Choosing moments to bound the energy of a nine-site piece of the square lattice in the attractive Hubbard model

The sites, with one orbital each, lie on a square grid:

 1   2   3
 4   5   6
     7   8   9

The 11 nearest-neighbour bonds are 1–2–3, 4–5–6, 7–8–9, 1–4, 2–5, 3–6, 5–7 and 6–8. The Hamiltonian is H = −t Σ hᵢⱼ + U Σ nᵢ↑nᵢ↓, where hᵢⱼ = Σσ (c†ᵢσ cⱼσ + h.c.) hops along a bond. Here t = 1 and U = −6, so energies are in units of t.

E₀ is the lowest energy of this finite lattice model with nine electrons. Which of 10 families of constraints raise a lower bound on it most cheaply?

Bounds are rounded outwards (lower ones down, upper ones up), and in the table of candidates, shares between 1.5% and 2% are rounded down. Unless stated otherwise, gaps and percentages come from the printed numbers.

The one-electron levels are ±2.706, ±1.602, ±0.931, ±0.496 and 0, so nine free electrons leave an open shell, with one in the orbital at 0, at a total of −11.47. With the interaction, the best determinant found gives E₀ ≤ −28.338, and a Lanczos vector of spin 1/2 over 15,876 determinants gives E₀ ≤ −29.472. Their difference, 1.134, serves as the correlation energy.

A ground state chosen with total Sᶻ = ½ makes the matrix ⟨A†B⟩ positive semidefinite for A, B in any list of operators, and has ⟨A†(Σnᵢ − 9)⟩ = ⟨A†(Sᶻ − ½)⟩ = 0, so the least ⟨H⟩ under these conditions is a lower bound. The first list has 1, cᵢσ, nᵢ, nᵢ↑nᵢ↓, cᵢ↑cᵢ↓, the spins Sᵢ and their adjoints. Averaging over particle–hole conjugation leaves 306 unknown moments, and the bound is −35.469, which up to rounding is the free value plus U for four pairs. No state has the optimal moments found. They make site 8 empty, single and double with probabilities p₀ = 0.500, p₁ = 0.000 and p₂ = 0.500, for which Cauchy–Schwarz limits √(⟨h₆₈⟩² + ⟨h₇₈⟩² + ⟨h₈₉⟩²) to √(8p₁)(√p₀ + √p₂) = 0.00, yet they have √(0.716² + 0.819² + 1.660²) = 1.98.

At site 2 the equations of motion are
  [c₂↑, H] = −c₁↑ − c₃↑ − c₅↑ − 6n₂↓c₂↑,
  [n₂↓c₂↑, H] = −6n₂↓c₂↑ − (n₂↓c₁↑ − S⁻₂c₁↓ + c†₁↓c₂↑c₂↓) − (n₂↓c₃↑ − S⁻₂c₃↓ + c†₃↓c₂↑c₂↓) − (n₂↓c₅↑ − S⁻₂c₅↓ + c†₅↓c₂↑c₂↓).
They suggest some of these 10 candidates, each taken together with adjoints, spin-rotated images and i ↔ j:
- Hubbard operators: nᵢ↓cᵢ↑ on the 9 sites
- bond hops: c†ᵢσ cⱼσ′ on the 11 bonds
- spin-dressed electrons: Sᶻᵢcⱼ↑ + S⁻ᵢcⱼ↓ on the 11 bonds
- charge-dressed electrons: nᵢcⱼ↑ on the 11 bonds
- pair-dressed holes: c†ⱼ↓cᵢ↑cᵢ↓ on the 11 bonds
- electron triples: cᵢ↑cᵢ↓cⱼ↑ on the 11 bonds
- distant spin dressings: Sᶻᵢcₖ↑ + S⁻ᵢcₖ↓ on the 13 pairs i, k two bonds apart
- distant charge dressings: nᵢcₖ↑ on the 13 pairs i, k two bonds apart
- three-site density matrices: ρ ⪰ 0 on the 19 connected triples
- stationarity conditions: ⟨[H, A†B]⟩ = 0, true of any eigenstate, for A and B of the form cᵢ↑ or nᵢ↓cᵢ↑

Each round tries every candidate left. The table gives the share of the remaining gap that it closes, and in brackets the moments that it adds. Of those that close at least 2% and a third of the round's largest share, the best per added moment is kept. A row ends when its family is kept, and too large means over 3500 moments. Nothing tried in round 6 reaches 2%, so we stop there. Figures for sets whose bounds aren't printed use unrounded values.

candidate | round 1 | round 2 | round 3 | round 4 | round 5 | round 6
Hubbard operators | 72% (108)
bond hops | 54% (613) | 1% (591) | 1.6% (534) | 1% (515) | 1% (363) | 1% (363)
spin-dressed electrons | 36% (426) | 8% (547) | 8% (854) | 9% (1180) | too large | too large
charge-dressed electrons | 0% (382) | 26% (503)
pair-dressed holes | 0% (358) | 16% (490) | 29% (766)
electron triples | 0% (299) | 0% (277) | <0.1% (239) | 1% (132) | 0.1% (132) | 0.1% (132)
distant spin dressings | 1% (506) | 14% (649) | 7% (1118) | 4% (1522) | too large | too large
distant charge dressings | 0% (494) | 21% (595) | 13% (870) | 10% (1177) | too large | too large
three-site density matrices | 62% (1706) | 35% (1634) | 24% (1425) | 19% (1235)
stationarity conditions | 0% (144) | 0.4% (103) | 1% (103) | 1% (103) | 5% (69)

round | added | moments | largest block | seconds for the kept set | E₀ ≥ | gap/correlation energy
1 | Hubbard operators | 414 | 18 | 0.1 | −31.147 | 148%
2 | charge-dressed electrons | 917 | 40 | 0.7 | −30.706 | 109%
3 | pair-dressed holes | 1683 | 62 | 2.0 | −30.344 | 77%
4 | three-site density matrices | 2918 | 62 | 14 | −30.180 | 62%
5 | stationarity conditions | 2987 | 62 | 20 | −30.146 | 59%

The charge-dressed electrons work together with the Hubbard operators: they raise the bound by under 0.001 in round 1, but by 0.441 in round 2. Once the Hubbard operators are in, the gain from three-site density matrices falls from 3.700 to 0.593. Leaving one family out of the final set multiplies its gap by 1.78 (Hubbard operators), 1.25 (charge-dressed electrons), 1.32 (pair-dressed holes), 1.28 (three-site density matrices) and 1.05 (stationarity conditions).

Here are some uncertified moments of the optima found, beside the trial state's. Spin correlations are left out where the energy needn't fix them yet.

moment | round 1 | round 2 | round 5 | trial state
⟨n₁↑n₁↓⟩ | 0.409 | 0.411 | 0.417 | 0.404
⟨n₂↑n₂↓⟩ | 0.398 | 0.388 | 0.388 | 0.365
⟨n₃↑n₃↓⟩ | 0.427 | 0.408 | 0.404 | 0.387
⟨n₄↑n₄↓⟩ | 0.420 | 0.415 | 0.418 | 0.397
⟨n₅↑n₅↓⟩ | 0.389 | 0.372 | 0.365 | 0.381
⟨h₁₂⟩ | 0.851 | 0.840 | 0.777 | 0.777
⟨h₁₄⟩ | 0.948 | 0.905 | 0.825 | 0.898
⟨h₂₃⟩ | 0.861 | 0.871 | 0.875 | 0.922
⟨h₂₅⟩ | 0.607 | 0.622 | 0.570 | 0.392
⟨h₃₆⟩ | 0.873 | 0.876 | 0.861 | 0.882
⟨S₁·S₂⟩ | – | – | −0.032 | −0.030
⟨S₁·S₄⟩ | – | – | −0.037 | −0.039
⟨S₂·S₃⟩ | – | – | −0.038 | −0.037
⟨S₂·S₅⟩ | – | – | −0.017 | −0.011

The mean occupations per one-electron orbital, each rounded on its own, are:

level | round 1 | round 2 | round 5 | trial state
−2.706 | 1.930 | 1.902 | 1.828 | 1.792
−1.602 | 1.804 | 1.783 | 1.734 | 1.686
−0.931 | 1.536 | 1.598 | 1.628 | 1.627
−0.496 | 1.318 | 1.347 | 1.425 | 1.458
0.000 | 1.000 | 1.000 | 1.000 | 1.000
0.496 | 0.682 | 0.653 | 0.574 | 0.542
0.931 | 0.464 | 0.402 | 0.372 | 0.373
1.602 | 0.196 | 0.217 | 0.266 | 0.314
2.706 | 0.070 | 0.098 | 0.172 | 0.208

With the multipliers checked in interval arithmetic, the families kept give −30.146 ≤ E₀ ≤ −29.472. For other values of U, here is the bracket with the first list and Hubbard operators, and the share of it that one more family closes. Families that would need 1800 moments or more in the original model are left out.

U | −8 | −2 | 1 | 2 | 4 | 8 | 16
E₀ ≤ | −36.769 | −16.487 | −9.454 | −7.796 | −5.484 | −3.266 | −1.749
E₀ ≥ | −38.656 | −17.099 | −9.631 | −8.284 | −6.400 | −4.262 | −2.447
bond hops | 1% | 1% | 0% | 0% | <0.1% | 0.2% | 0%
spin-dressed electrons | 9% | 10% | 51% | 54% | 56% | 58% | 60%
charge-dressed electrons | 29% | 22% | 16% | 12% | 11% | 11% | 10%
pair-dressed holes | 17% | 14% | 10% | 6% | 5% | 3% | 2%
electron triples | 0% | 0% | 0% | 0% | 0% | 0% | 0%
distant spin dressings | 12% | 26% | 49% | 43% | 36% | 28% | 16%
distant charge dressings | 20% | 25% | 22% | 13% | 6% | 2% | 0.3%
stationarity conditions | 0.5% | 0.1% | 0.1% | 0.1% | 0.3% | 0.5% | 1%